Delsarte–Yudin bounds for 59 particles on the sphere S² with the flat-topped repulsion exp(−(r/1.2)⁸)

N = 59 classical particles lie on the unit sphere in ℝ³, and r is the chord between two. The energy E sums exp(−(r/1.2)⁸) over all 1711 pairs, and E₀ is its minimum. Particles may coincide.

Bounds are rounded outwards (lower ones down, upper ones up). Gaps and the slack on the trial come from the printed bounds, and shares of the slack are rounded so that they add up.

Write exp(−(r/1.2)⁸) as f(t), with t = x·y = 1 − r²/2. The zonal polynomials of S² are P₁ = t, P₂ = (3t² − 1)/2, P₃ = (5t³ − 3t)/2, P₄ = (35t⁴ − 30t² + 3)/8, P₅ = (63t⁵ − 70t³ + 15t)/8, … By the addition theorem, each structure factor S_k = 1 + (2/59) Σ_pairs P_k(t) is a sum of squares. For h = Σ c_k P_k,
E = 1740.5 c₀ − 29.5 h(1) + Σ_pairs (f − h) + 29.5 Σ_(k≥1) c_k S_k,
so E₀ ≥ 1740.5 c₀ − 29.5 h(1) if h ≤ f and c₁, c₂, … ≥ 0. Numerically f = 0.326 + 0.634 P₁ + 0.337 P₂ − 0.126 P₃ − 0.250 P₄ − 0.0520 P₅ + 0.112 P₆ + … The negative P₃ term rules out h = f.

Linear programs find h, and interval arithmetic proves h ≤ f. The dual optimum (uncertified) gives a particle w partners at each contact point t, and its first negative S_k shows the least degree worth trying next.
degree | t (w) with w ≥ 0.01 | f(t) | lower bound | next S_k ≤ −0.002 (k ≤ 30) | seconds
1 | −0.017 (58) | 0.019 | 31 | S₂ = −28 | 0.06
2 | −1 (10.5), 0.036 (39.4), 1 (8.1) | <10⁻¹², 0.04, 1 | 285.64 | S₃ = −3.5 | 0.02
3 | −1 (9.8), 0 (39.3), 1 (8.8) | <10⁻¹², 0.024, 1 | 288.672 | – | 0.04

The best of 300 descents puts the particles on 6 sites, to within r = 0.02: 5 sites holding 10 and 1 site holding 9. Pairs of sites lie at t = −1 (×1), −1.000 (×2), −0.004 (×4), 2×10⁻⁵ (×4), 0.004 (×4). Its S_k start 0.012, 0.017, 0.026, 34, 0.010, 7.4. Its verified energy gives 288.672 ≤ E₀ ≤ 289.052. Random positions average 558.3, so the correlation energy (the amount that the upper bound saves) is 269.2. Relative to the correlation energy, the gap is 96% at degree 1, 1.3% at 2 and 0.14% at 3.

A short certificate is exactly
h = 0.18279 + 0.4441 P₁ + 0.3172 P₂ + 0.0559 P₃,
with h ≤ f proved on 19 subintervals. It has h(1) = 0.99999 against f(1) = 1, so E₀ ≥ 288.646. Its slack on the trial is 0.406. From unrounded values, the S_k supply 88.1% of that, including S₁ (38.4%), S₂ (39.0%) and S₃ (10.7%). The table shares out the rest, assigning the trial's pairs to the nearest local minimum of f − h.
t | P₁, P₂, P₃ | f | h | pairs | share of slack
−1 | −1, 1, −1 | <10⁻¹² | −0.00001 | 290 | 1.0%
−2×10⁻⁵ | −2×10⁻⁵, −0.5, 3×10⁻⁵ | 0.02420 | 0.02418 | 1160 | 10.3%
1 | 1, 1, 1 | 1.00000 | 0.99999 | 261 | 0.6%

The same h gives E₀ ≥ 0.091395N² − 0.499995N for every N.
N | lower | trial's sites × occupancy | upper
57 | 268.442 | 3×10 + 3×9 | 269.133
58 | 278.453 | 4×10 + 2×9 | 279.080
59 | 288.646 | 5×10 + 1×9 | 289.052
60 | 299.022 | 1×11 + 4×10 + 1×9 | 299.938
61 | 309.581 | 1×11 + 5×10 | 309.991

Must particles come close? If all pairs have r ≥ r₀, h ≤ f is only needed there, and degree 30 gives E ≥ 288.771 for r₀ = 0.02 and E ≥ 289.293 for r₀ = 0.05. The last exceeds the upper bound, so every ground state has a pair with r < 0.05.